How many s, p and d electrons does Bi⁷⁰⁺ have?

Bi⁷⁰⁺ (aluminium-like bismuth) has 13 electrons and a fixed nucleus, with H = Σᵢ(−½∇ᵢ² − 83/rᵢ) + W (continuum, nonrelativistic, atomic units), where W sums 1/rᵢⱼ over 78 pairs. Let n count the electrons with orbital angular momentum l. Bound ⟨n⟩ in an exact ground state, of energy E.

Bounds are rounded outwards (lower ones down, upper ones up). The gap and percentages come from the printed numbers.

The Hartree–Fock determinant [Ne] 3s² 3p ²P° gives E ≤ −13986. So for any number t, a lower bound L on H + tn gives, in the ground state, t⟨n⟩ ≥ L − E ≥ L + 13986. Smearing the 13 electrons to Gaussians of width s lowers their repulsion, and their difference from a screening charge (charges q shaped like exp(−r²/a²)) has a positive Coulomb energy. Dropping that square gives Onsager's inequality W ≥ Σᵢu(rᵢ) − D, with u(r) = maxₛ[Σq erf(r/√(a² + s²))/r − 1/(√(2π)s)] and D = ΣΣqq′/√(π(a² + a′²)). That leaves independent electrons, whose lowest levels we add up. At t = 0, (q, a) = (1.8, 0.018), (6.6, 0.054), (4.5, 0.14) gives D ≤ 974.93 (the unrounded sum of self-energies near 71.8, 322, 57.7 and cross terms near 236, 64.8, 223). At a few radii, with one term for each Gaussian and the smeared electron's self-energy last, adding the terms as rounded:

r | best s | u(r) | screened charge 83 − ru
0.01 | 0.013 | 86 + 133 + 36 − 31 = 224 | 80.8
0.02 | 0.015 | 70 + 127 + 36 − 27 = 206 | 78.9
0.05 | 0.026 | 35.1 + 100.6 + 34.2 − 15.3 = 154.6 | 75.3
0.1 | 0.046 | 17.9 + 63.0 + 29.8 − 8.7 = 102.0 | 72.8
0.2 | 0.094 | 9.0 + 32.7 + 20.4 − 4.2 = 57.9 | 71.4
0.5 | 0.26 | 3.58 + 13.10 + 8.85 − 1.53 = 24.00 | 71.0

Lower bounds on the filled levels of −½∇² − 83/r + u are 1s² −3235.57, 2s² −729.91, 2p⁶ −716.43, 3s² −306.89, 3p −301.76, so E ≥ −13145.08 − 974.93 ≥ −14121. That gap, 135 or 0.97% of the upper bound's size, gets divided by t, so t can't be small, while a large t distorts the atom.

The term tn shifts every level of one l by t, so t > 0 bounds the count from below and t < 0 from above. Each time the screening is refitted and the levels are refilled. An l that the determinant leaves empty is only lowered. The table has the best t of a round series, and, if that gives information, a smaller and a larger one.

l | t | L | count
s | 150 | −13510 | ≥ 3.1
s | 300 | −12910 | ≥ 3.5
s | 700 | −11849 | ≥ 3.0
s | −70 | −14541 | ≤ 8.0
s | −150 | −15036 | ≤ 7.0
s | −300 | −16086 | ≤ 7.0
p | 150 | −13212 | ≥ 5.1
p | 300 | −12312 | ≥ 5.5
p | 700 | −11511 | ≥ 3.5
p | −150 | −15460 | ≤ 9.9
p | −300 | −16810 | ≤ 9.5
p | −700 | −20949 | ≤ 10.0
d | −150 | −14535 | ≤ 3.7
d | −300 | −14985 | ≤ 3.4
d | −700 | −18144 | ≤ 6.0

With the s levels lowered by 150, (q, a) = (2, 0.019), (7.2, 0.058), (3.7, 0.18) gives D ≤ 942.22 and, per electron, the lower bounds 1s² −3389.02, 2s² −882.54, 2p⁶ −719.20, 3s² −458.30, 4s −318.69, so H + tn ≥ −14093.61 − 942.22 ≥ −15036. Compared with t = 0, the filling has 1 more in 4s, with 1 fewer in 3p. Hence the s count is ≤ (−15036 + 13986)/(−150) ≤ 7.0.

With the p levels raised by 300, (q, a) = (1.8, 0.018), (6.8, 0.055), (4.4, 0.14) gives D ≤ 988.81 and, per electron, the lower bounds 1s² −3234.57, 2s² −728.72, 2p⁶ −415.21, 3s² −306.22, 3d −292.91, so H + tn ≥ −11323.19 − 988.81 ≥ −12312. Compared with t = 0, the filling has 1 more in 3d, with 1 fewer in 3p. Hence the p count is ≥ (−12312 + 13986)/300 ≥ 5.5.

With the d levels lowered by 300, (q, a) = (1.8, 0.018), (6.6, 0.056), (4.5, 0.12) gives D ≤ 1005.75 and, per electron, the lower bounds 1s² −3233.73, 2s² −727.09, 2p⁶ −713.60, 3d³ −591.97, so H + tn ≥ −13979.15 − 1005.75 ≥ −14985. Compared with t = 0, the filling has 3 more in 3d, with 2 fewer in 3s and 1 fewer in 3p. Hence the d count is ≤ (−14985 + 13986)/(−300) ≤ 3.4.

Taking the best rows, and that each count lies between 0 and 13:

l | determinant | certified
s | 2 + 2 + 2 | 3.5 to 7.0
p | 6 + 1 | 5.5 to 9.5
d | 0 | 0.0 to 3.4

The lower bounds account for 9.0 of the 13 electrons, or 69%. The table shows a positive mean count for s and p, and leaves that open for d.